Delsarte–Yudin and Cohn–Woo three-point bounds for 11 axes on ℝP⁵ with the Coulomb repulsion 1/r

N = 11 undirected axes in ℝ⁶ act as classical particles. Two at an angle θ have the distance r = sin θ. The energy E sums 1/r over all 55 pairs, and E₀ is its minimum.

Bounds are rounded outwards (lower ones down, upper ones up). The percentages that pairs and triples leave or close come from the printed bounds.

With t = cos²θ, a pair has f(t) = 1/(1 − t)^(1/2). The zonal polynomials of ℝP⁵ are P₁ = (6t − 1)/5, P₂ = (80t² − 48t + 3)/35, P₃ = (112t³ − 120t² + 30t − 1)/21, P₄ = (2304t⁴ − 3584t³ + 1680t² − 240t + 5)/165, … By the addition theorem, each structure factor S_k = 1 + (2/11) Σ_pairs P_k(t) is a sum of squares. For h = Σ c_k P_k,
E = 60.5 c₀ − 5.5 h(1) + Σ_pairs (f − h) + 5.5 Σ_(k≥1) c_k S_k,
so E₀ ≥ 60.5 c₀ − 5.5 h(1) if h ≤ f and c₁, c₂, … ≥ 0.

Where should h touch f? The uniform moments are ⟨t^j⟩ = 1/6, 1/16, … If S₁ to S_m vanished, a particle's 10 partners would have Σ t^j = 11⟨t^j⟩ − 1 = 5/6, −5/16, … up to j = m. Rule m, the Gauss or Radau quadrature for these sums, puts w partners at each root t of a polynomial. As f's derivatives are nonnegative, its Hermite interpolant there is an h ≤ f. Each has c_k ≥ 0, and proves E₀ ≥ 5.5 Σ w f. The last column is the rule's own 1 + Σ w P_(m+1)(t), which no real configuration can make negative. All entries are calculated from the unrounded t and w.
m | polynomial | t (w) | f(t) | lower bound | S_(m+1)
1 | 12t − 1 | 1/12 (10) | 1.044 | 57.4456 | 0.87
At m = 2, the rule has a root outside (0, 1). Rule 1 has S₃ = 1.3, S₄ = 0.68, S₅ = 1.2, S₆ = 0.90, S₇ = 1.0, and nothing negative up to k = 12, so by duality those degrees add nothing.

The tangent at t = 0.08 is, to 6 decimals,
h = 1.042572 + 0.566615(t − 0.08)
= 0.997243 + 0.566615t
= 1.091679 + 0.472179 P₁.
Here f − h = (t − 0.08)² f⁽²⁾(ξ)/2 ≥ 0, h(1) = 1.563858 and E₀ ≥ 57.445.

Rule 1 needs equiangular axes with Σ_z (x·z)(z·y) = (11/6) x·y. Among the 9 triangles on a pair, positive minus negative products of cosines would number (−1/6)/√t = −0.5774, so 4.2113 would be positive, which isn't an integer. About one particle, each of its partners would see others at azimuthal cosines 0.224 (×4.211), −0.406 (×4.789), so (from the unrounded values) their structure factors on S⁴ would start 0, 0, 1.27, 0.74, 1.19, 1.47.

For three distinct particles x, y, z let u = x·y, v = x·z, p = y·z − uv and q = (1 − u²)(1 − v²). The zonal polynomials of the azimuths about x become Q₀ = 1, Q₁ = p, Q₂ = (5p² − q)/4, Q₃ = (7p³ − 3pq)/4, Q₄ = (21p⁴ − 14p²q + q²)/8, Q₅ = (33p⁵ − 30p³q + 5pq²)/8, … Averaged over triples, for i, j of the parity of k, M_k[i, j] = 9⟨u^i v^j Q_k⟩ + ⟨u^(i+j) (1 − u²)^k⟩ is positive semidefinite, by the same addition theorem, and the Gram determinant requires q ≥ p². A semidefinite program adds this up to total degree D, and interval arithmetic verifies its bound (D = 20 lost precision and is left out).
D | moments | nearest shells t (w) with w > 0.06, uncertified | lower bound | seconds
8 | 14 | 0.08 (10) | no gain | 0.2
12 | 33 | 0.08 (10) | no gain | 0.3
16 | 63 | 0.08 (10) | no gain | 1.1

The best of 1000 numerical descents has, numerically, 2 kinds of site (10 + 1). Its pairs lie at t = 0.057 (×30), 0.071 (×10), 0.145 (×15), where f = 1.030, 1.038, 1.082 (at the unrounded t). Its verified energy gives 57.4456 ≤ E₀ ≤ 57.4892. Random positions average 62.247, so the correlation energy (the amount that the upper bound saves) is 4.758. Pairs alone leave 0.92% of the correlation energy. Triples close 0% of that at D = 8, 0% at D = 12 and 0% at D = 16, leaving 0.92%.